Proving the ground-state spin of a C₈H₆ hydrocarbon with two triangles as a hopping varies

The molecule is C₈H₆, with the SMILES C=C1C=C1C1=CC1=C. Its eight carbons, numbered in that order, have one π orbital each, and the nine bonds are 1–2–…–8, 2–4 and 5–7. The Hamiltonian is H = −t Σ hᵢⱼ + U Σ nᵢ↑nᵢ↓, where hᵢⱼ = Σσ (c†ᵢσ cⱼσ + h.c.) hops along a bond. Here t = 1 and U = 2, so energies are in units of t.

Let H(λ) be this Hamiltonian with the hopping on 3–4 multiplied by λ. E(S) is the finite model's lowest energy with eight electrons and total spin S. Which spin is lowest at each point of 0.2 ≤ λ ≤ 0.8?

Lower bounds are rounded down, intervals where the spin is proved are rounded inwards, and those that contain a crossing outwards. Percentages come from the printed intervals.

Values on a grid prove nothing in between, but each E is a minimum of functions linear in λ, and so is concave. It therefore lies above the chord through any two lower bounds, between their points, and below the straight line ⟨H(λ)⟩ of any one trial state, whose slope is that state's hopping energy on the scaled bonds per unit λ. The lower bounds below come from verified Cholesky factorizations (the numbers of multiplets are 1764 for S = 0 and 2352 for S = 1; 13 s in all), and the lines from the lowest state at each point, rounded upwards.

λ | E(0) ≥ | line above E(0) | E(1) ≥ | line above E(1) | other spins ≥
0.2 | −6.0112 | −5.9589 − 0.261λ | −6.1082 | −6.094 − 0.0704λ | −5.0379
0.45 | −6.1424 | −5.7892 − 0.7846λ | −6.1456 | −6.0411 − 0.2319λ | −5.0663
0.5 | −6.1840 | −5.7447 − 0.8783λ | −6.1581 | −6.0241 − 0.2677λ | −5.0745
0.8 | −6.5139 | −5.493 − 1.276λ | −6.2762 | −5.8447 − 0.5392λ | −5.1461

The lines above E(0) from λ = 0.5 and 0.8 meet at λ ≈ 0.6329, at a height of −6.3006. The nearest rival chord, under E(1), is at −6.2104 there and clears both ends too, so S = 0 on that whole interval. Between λ = 0.45 and 0.5, the chord under E(0) minus the line −6.0411 − 0.2319λ above E(1) goes from 0.003055 to −0.02695, which gives S = 1 from 0.45 up to 0.4550. Between λ = 0.5 and 0.45, the chord under E(1) minus the line −5.7447 − 0.8783λ above E(0) goes from 0.02575 to −0.005665, which gives S = 0 from 0.5 down to 0.460. The points were chosen one at a time, each near the middle of a long stretch that was still open. Using every interval's chords and the lines from its two ends, they decide this much:

point added | proved | share of the range left open
0.2 and 0.8 | S = 1 on (0.2, 0.326); S = 0 on (0.562, 0.8) | 39%
0.5 | S = 1 on (0.2, 0.415); S = 0 on (0.464, 0.8) | 8.2%
0.45 | S = 1 on (0.2, 0.455); S = 0 on (0.4563, 0.8) | 0.22%

The triplet and the singlet cross somewhere in 0.4550 ≤ λ ≤ 0.4563. At λ = 0.45 their lines' slopes are −0.2319 and −0.7846, so raising λ favours the singlet.